Vibrational levels v = 0 to 7 of ⁷Li¹⁰⁹Ag

The ¹Σ⁺ state of ⁷Li¹⁰⁹Ag, not rotating, is modelled in cm⁻¹ on the whole line by

H = −2.406 d²/dx² + V, V = 14040y² − 100y³ + 1300y⁴ + 900y⁵ + 700y⁶, y = 1 − e⁻ˣ < 1.

Here x = 0.97(r − 2.399) for a bond length r in Å, and the reduced mass 6.5914 u gives the kinetic coefficient K = 2.406. V was fitted to CCSD(T)/def2-TZVPP energies from 1.98 to 3.07 Å (rms error 0.5 cm⁻¹ about its unrounded minimum) and made to keep a single well outside that range; the rounded numbers define H.

Enclose the eigenvalues E₀ < … < E₇. Could a single Morse curve have these 8 levels? All claims are about this model, not about experiment.

Bounds, including derived ones and any figure marked "at least", are rounded outwards (lower ones down, upper ones up). Unless stated otherwise, widths and differences come from the printed numbers.

A lower bound on E₇ from a trial function needs one on E₈ first. The Morse curve M = 14300y² − 13 lies under V, since V − M ≈ 13 − 260y² − 100y³ + 1300y⁴ + 900y⁵ + 700y⁶ is never negative for y ≤ 1 (Sturm's theorem). Its levels, 370.976(v + ½) − 2.406(v + ½)² − 13, are lower bounds by the min–max principle: E₀ ≥ 171.8, E₁ ≥ 538.0, E₂ ≥ 899.4, E₃ ≥ 1255.9, E₄ ≥ 1607.6, E₅ ≥ 1954.5, E₆ ≥ 2296.6, E₇ ≥ 2633.9 and E₈ ≥ 2966.4.

As trial functions take φ_v = exp(−(76.6 − v)x − 77.1e⁻ˣ) L_v^(153.2 − 2v)(154.2e⁻ˣ), with L a Laguerre polynomial. They are the eigenfunctions of a Morse curve close to 14302y², and their mean energies ε and variances σ² are rational. Kato's inequalities, ε − σ²/(β − ε) ≤ E_v ≤ ε + σ²/(ε − α) for E_(v−1) ≤ α < ε < β ≤ E_(v+1), pass each level's best bound so far to its neighbour. Going down, the first step is 2641.6728 − 43.364/(2966.4 − 2641.6728) for E₇. Going up from E₀ ≤ 183.362, the first step is 546.7822 + 8.337/363.4202 for E₁.

v | ε | σ² | lower | upper
0 | 183.3611 | 3.784 | 183.350 | 183.362
1 | 546.7822 | 8.337 | 546.758 | 546.806
2 | 906.0611 | 15.27 | 906.018 | 906.104
3 | 1261.2384 | 20.06 | 1261.181 | 1261.295
4 | 1612.3526 | 21.17 | 1612.291 | 1612.413
5 | 1959.4403 | 20.63 | 1959.380 | 1959.500
6 | 2302.5361 | 24.54 | 2302.463 | 2302.608
7 | 2641.6728 | 43.364 | 2641.539 | 2641.801

Lehmann's method uses all functions at once: if (H − λ)(H − 2966.4) is negative on a j-dimensional space, at least j levels lie between λ and 2966.4, and as at most 8 lie below that, E_(8−j) > λ. Take exp(−(69.6 + k)x − 77.1e⁻ˣ) for k = 0, …, N − 1, which span φ₀ to φ₇ at N = 8. With Ritz values from above, the widths for some of the levels, in parts per million of the fundamental (363.4 cm⁻¹), are as follows. The first row is the table above, and the others are taken before rounding. Only the first row's time includes optimizing the exponents.

functions | E₀ | E₁ | E₃ | E₅ | E₆ | E₇ | time
one each | 33 | 130 | 310 | 330 | 400 | 720 | 800 ms
N = 8 | <0.001 | 0.0061 | 1.4 | 32 | 73 | 310 | 10 ms
N = 12 | <0.001 | <0.001 | <0.001 | 0.0044 | 0.017 | 40 | 10 ms
N = 16 | <0.001 | <0.001 | <0.001 | <0.001 | <0.001 | 0.0039 | 20 ms

For v = 4 and 5, ε is provably below E_v (by up to 0.0027), so the mean alone would have been a false upper bound. The best of these enclosures for ⁷Li¹⁰⁹Ag, rounded outwards, are:

v | E_v | E_v − 2E_(v−1) + E_(v−2)
0 | [183.35587, 183.35588] | –
1 | [546.77067, 546.77068] | –
2 | [906.05125, 906.05126] | [−4.13424, −4.13420]
3 | [1261.23467, 1261.23468] | [−4.09718, −4.09714]
4 | [1612.35490, 1612.35491] | [−4.06321, −4.06317]
5 | [1959.44296, 1959.44297] | [−4.03219, −4.03215]
6 | [2302.52712, 2302.52713] | [−4.00392, −4.00388]
7 | [2641.63296, 2641.63297] | [−3.97834, −3.97830]

A Morse spectrum has equal second differences, so these levels are not one. Extrapolating it from the lowest three gives 21E₂ − 35E₁ + 15E₀ for v = 7. That lies in [2640.44050, 2640.44121], and is too low by at least 1.1 cm⁻¹.

Gaps and ratios use the printed bounds unless stated. Intermediate decimals and uncertified values are each rounded from full precision.